Casimir bounds for Mn₁₅ as a pair of 7-rings joined through a linking site

Sites 1, 2, 4, 5, 7, 8, 9, 11, 12, 14 are Mn³⁺ (s = 2); sites 3, 6, 10, 13, 15 are Mn²⁺ (s = 5/2). H = Σ J Sᵢ·Sⱼ over 16 bonds (model values, cm⁻¹):
J = −8 on 1–2, 1–7, 4–5, 8–9, 8–14, 11–12
J = 6 on 1–15, 2–3, 3–4, 5–6, 6–7, 8–15, 9–10, 10–11, 12–13, 13–14
Bound E₀, the lowest of its 7.6×10¹⁰ energies, by splitting H into solvable pieces.

Bounds are rounded outwards (lower ones down, upper ones up). Gaps, the slack and its shares come from the printed numbers.

If H is a sum of pieces, E₀ is at least the sum of their lowest eigenvalues. S(A) sums the spins on the sites A, so S(A)² = Σ s(s+1) + 2Σ Sᵢ·Sⱼ. Two such spins of sizes a and b, coupled to c (written a ⊗ b → c), have S(A)·S(B) = [c(c+1) − a(a+1) − b(b+1)]/2. Images are under the 8 symmetries generated by (9 14)(10 13)(11 12), (2 7)(3 6)(4 5) and (1 8)(2 9)(3 10)(4 11)(5 12)(6 13)(7 14).

Minimizing each bond, E₀ ≥ −6×8×2×2 − 10×6×2×(5/2 + 1) = −612. That would need S₃·S(2,4) = −2×7 = −14, below its minimum −12.5.

A star is a site with some of its neighbours. A linear program shares the couplings among stars:
  6 S₃·S(2,4) ≥ −6×(5/2)×(4 + 1) = −75; likewise S₆·S(5,7), S₁₀·S(9,11) and S₁₃·S(12,14)
  6 S₁₅·S(1,8) ≥ −6×(5/2)×(4 + 1) = −75
  −8 S₁·S₂ ≥ −8×2×2 = −32; likewise S₁·S₇, S₈·S₉ and S₈·S₁₄
  −8 S₄·S₅ ≥ −8×2×2 = −32; likewise S₁₁·S₁₂
So E₀ ≥ −4×75 − 75 − 4×32 − 2×32 = −567.

Any state's mean energy bounds E₀ from above. A collinear state with 3, 6, 10, 13, 15 down satisfies every bond and gives −6×32 − 10×30 = −492. In a coupled state Sᵢ acts as gᵢS(A) (projection theorem), with g = 1 at first. Joining A to B adds the energy K times the product S(A)·S(B), where K = Σ J gᵢgⱼ over the bonds between them:
  Align S(1,2,4,5,7) to 10: g = 1/5, inner bonds −3×8×4 = −96.
  Align S(3,6) to 5: g = 1/2.
  Align S(8,9) to 4: g = 1/2, inner bonds −8×4 = −32.
  Align S(11,12,14) to 6: g = 1/3, inner bonds −8×4 = −32.
  S(11,12,14) with S₁₃, 6 ⊗ 5/2 → 7/2: product (15.75 − 42 − 8.75)/2 = −17.5, K = 2×6×(1/3) = 4, energy −70; g scales by (42 − 17.5)/15.75 = 14/9 and −5/9.
  S(8,9) with S(11,12,13,14), 4 ⊗ 7/2 → 15/2: product (63.75 − 20 − 15.75)/2 = 14, K = −8×(1/2)×(14/27) = −56/27, energy −784/27; g scales by (20 + 14)/63.75 = 8/15 and 7/15.
  S(8,9,11,12,13,14) with S₁₀, 15/2 ⊗ 5/2 → 5: product (30 − 63.75 − 8.75)/2 = −21.25, K = 6×(4/15) + 6×(98/405) = 412/135, energy −1751/27; g scales by (63.75 − 21.25)/30 = 17/12 and −5/12.
  S(1,2,4,5,7) with S(3,6), 10 ⊗ 5 → 5: product (30 − 110 − 30)/2 = −55, K = 4×6×(1/5)×(1/2) = 2.4, energy −132; g scales by (110 − 55)/30 = 11/6 and −5/6.
  S(1…7) with S(8…14), 5 ⊗ 5 → 10: product (110 − 30 − 30)/2 = 25, K = 0, energy 0; g scales by 1/2 and 1/2.
  S(1…14) with S₁₅, 10 ⊗ 5/2 → 15/2: product (63.75 − 110 − 8.75)/2 = −27.5, K = 6×(11/60) + 6×(17/90) = 67/30, energy −737/12.
So E₀ ≤ −96 − 2×32 − 70 − 784/27 − 1751/27 − 132 − 737/12 = −18623/36, with S = 15/2.

method | certified E₀ | relative gap to −539.48
16 bonds | ≥ −612.00 | 13%
+ 21 stars | ≥ −567.00 | 5.1%
+ mixtures of S(A)², S(B)², S(A)·S(B) on pairs, ≤ 6 connected sites, stars or bicliques (0.2 s) | ≥ −567.00 | 5.1%
SDP, ⟨O†O⟩ ≥ 0 for O linear in the spins (26 moments, <0.1 s) | ≥ −722.75 | 34%
SDP, O quadratic (957 moments, 1 s) | ≥ −540.68 | 0.22%
collinear | ≤ −492.00 | 8.8%
coupled | ≤ −517.30 | 4.1%
matrix-product state (80 multiplets kept, S = 15/2, 2 s) | ≤ −539.48 | 0

Uncertified ⟨Sᵢ·Sⱼ⟩, averaged over images, in the matrix-product state (coupled state in brackets): 3.79 (3.91) on 1–2, −5.80 (−5.12) on 1–15, −5.97 (−5.63) on 2–3, −6.03 (−5.49) on 3–4, 3.78 (4.00) on 4–5. The last split's slack, −539.48 + 567 = 27.52, divides among its pieces by how far their means in that state (from unrounded correlations) exceed their minima:
piece | mean | minimum | share with images
6 S₃·S(2,4) | −72.0 | −75 | 44%
−8 S₁·S₂ | −30.34 | −32 | 24%
6 S₁₅·S(1,8) | −69.6 | −75 | 20%
−8 S₄·S₅ | −30.24 | −32 | 13%
Rounding makes the shares total 101%.